Lattice gas on the bcc lattice, with a hard core, V₂ and V₄

The infinite bcc lattice consists of the integer points (x, y, z) with all three coordinates even or all odd, with metric R² = x² + y² + z². Each site has an occupation n = 0 or 1, and H = Σ V nᵢnⱼ, counting each pair once, with couplings labelled by symmetry class. No two particles may form a pair of class 1.

class | R² | example | pairs per site
1 | 3 | (0,0,0) to (1,1,1) | 4
2 | 4 | (0,0,0) to (2,0,0) | 3
4 | 11 | (0,0,0) to (3,1,1) | 12

Bound the least energy per site E₀ at each density θ from 0 to 1/4, for (V₂, V₄) = (6, −1).

With spatial averages θ = ⟨n⟩ and P = ⟨nᵢnⱼ⟩, the energy per site is E = 3V₂P₂ + 12V₄P₄. An inequality that holds in every state of a small cluster can be averaged over all the cluster's symmetry images. That makes it a linear constraint on these moments in any configuration, periodic or not. Below, a, b, c, … are the values on a cluster's sites, in order, and brackets give the classes of their pairs. Coexisting domains of two structures attain the chord between their points (θ, E). Kanamori's method proves a chord to be E₀ by writing E minus the chord as a sum of nonnegative terms.

For (6, −1), E = 18P₂ − 12P₄. A search of periodic cells suggests these structures, with moments (θ, P₂, P₄):
I: the empty lattice; (0, 0, 0); E = 0
II: particles only at (0,0,0), (−2,2,0), (3,1,1), (−2,0,2), (0,2,2), (1,−1,3), with periods (4,4,0), (4,0,4), (0,4,4) (32-site cell, space group Fd-3m); (3/16, 0, 1/16); E = −3/4
III: particles only where x + y + z ≡ 0 mod 4 (4-site cell, D0₃ order); (1/4, 0, 0); E = 0

On the 20-site cluster a (−1,1,−1), b (1,1,−1), c (−2,0,0), d (0,0,0), e (2,0,0), f (−2,2,0), g (0,2,0), k (2,2,0), l (−1,−1,1), m (1,−1,1), o (−1,3,1), p (1,3,1), r (−2,0,2), s (0,0,2), t (2,0,2), u (−2,2,2), v (0,2,2), w (2,2,2), β (−1,1,3), γ (1,1,3), add these lines, whose means follow the arrows:
  4(c + d + e + f + g + k + r + s + t + u + v + w) + a + b + l + m + o + p + β + γ → 56θ
  6(cd + de + dg + ds + fg + gk + gv + rs + st + sv + uv + vw) + 4(ab + lm + op + βγ) + cf + cr + ek + et + fu + kw + ru + tw → 96P₂
  −5(ar + as + au + av + bs + bt + bv + bw + co + cβ + do + dp + dβ + dγ + ep + eγ + fl + fβ + gl + gm + gβ + gγ + km + kγ + lu + lv + mv + mw + or + os + ps + pt) → −160P₄
  4(al + ao + bm + bp + lβ + mγ + oβ + pγ) + cg + cs + df + dk + dr + dt + eg + es + fv + gu + gw + kv + rv + su + sw + tv − 8(cu + dv + ew + fr + gs + kt) → 0, in a further class 3, with R² = 8
  4(am + ap + bl + bo + lγ + mβ + oγ + pβ) − 4(cv + du + dw + ev + fs + gr + gt + ks) → 0, in a further class 5, with R² = 12
Over 8,305 allowed states the least sum is 0, so L₁ = 7θ + 12P₂ − 20P₄ ≥ 0.
On a cluster of 22 sites, optimized weights (not listed), checked on all 10,065 allowed states, give L₂ = 1 + 8θ + 29P₂ − 40P₄ ≥ 0.
Chord I–II is not proved: E − (−4θ − 1/30) = (8/15)L₁ + (1/30)L₂ + (319/30)P₂ ≥ 0 falls 1/30 short, at moments (1/6, 0, 7/120) for which no structure was found.
On the 8-site cluster a (−1,1,−1), b (1,1,−1), c (0,0,0), d (2,0,0), e (0,2,0), f (2,2,0), g (−1,1,1), k (1,1,1), add:
  −2(b + c + e + k) → −8θ
  3(ag + df) + 2(bk + ce) → 10P₂
  −2(ad + af + dg + fg) → −8P₄
Over 40 allowed states the least sum is −2, so L₃ = 1 − 4θ + 5P₂ − 4P₄ ≥ 0.
Chord II–III is exact, as E − (12θ − 3) = 3L₃ + 3P₂ ≥ 0.

A linear program at fixed θ also bounds E₀, starting from the range that the one-site moment leaves each term alone (Fréchet's inequalities). The table gives its bound at the θ of II and III as larger clusters are admitted, and the worst gap there, relative to |E| = 3/4 of II.

θ | 3/16 | 1/4 | gap
each term alone (Fréchet) | −9/4 | −3 | 400%
plus L on ≤ 8 sites | −3/4 | 0 | 0
plus L on ≤ 20 sites | −3/4 | 0 | 0
plus L on ≤ 22 sites | −3/4 | 0 | 0

The searches whose results were kept took 1 s, with candidate clusters and inequalities already listed.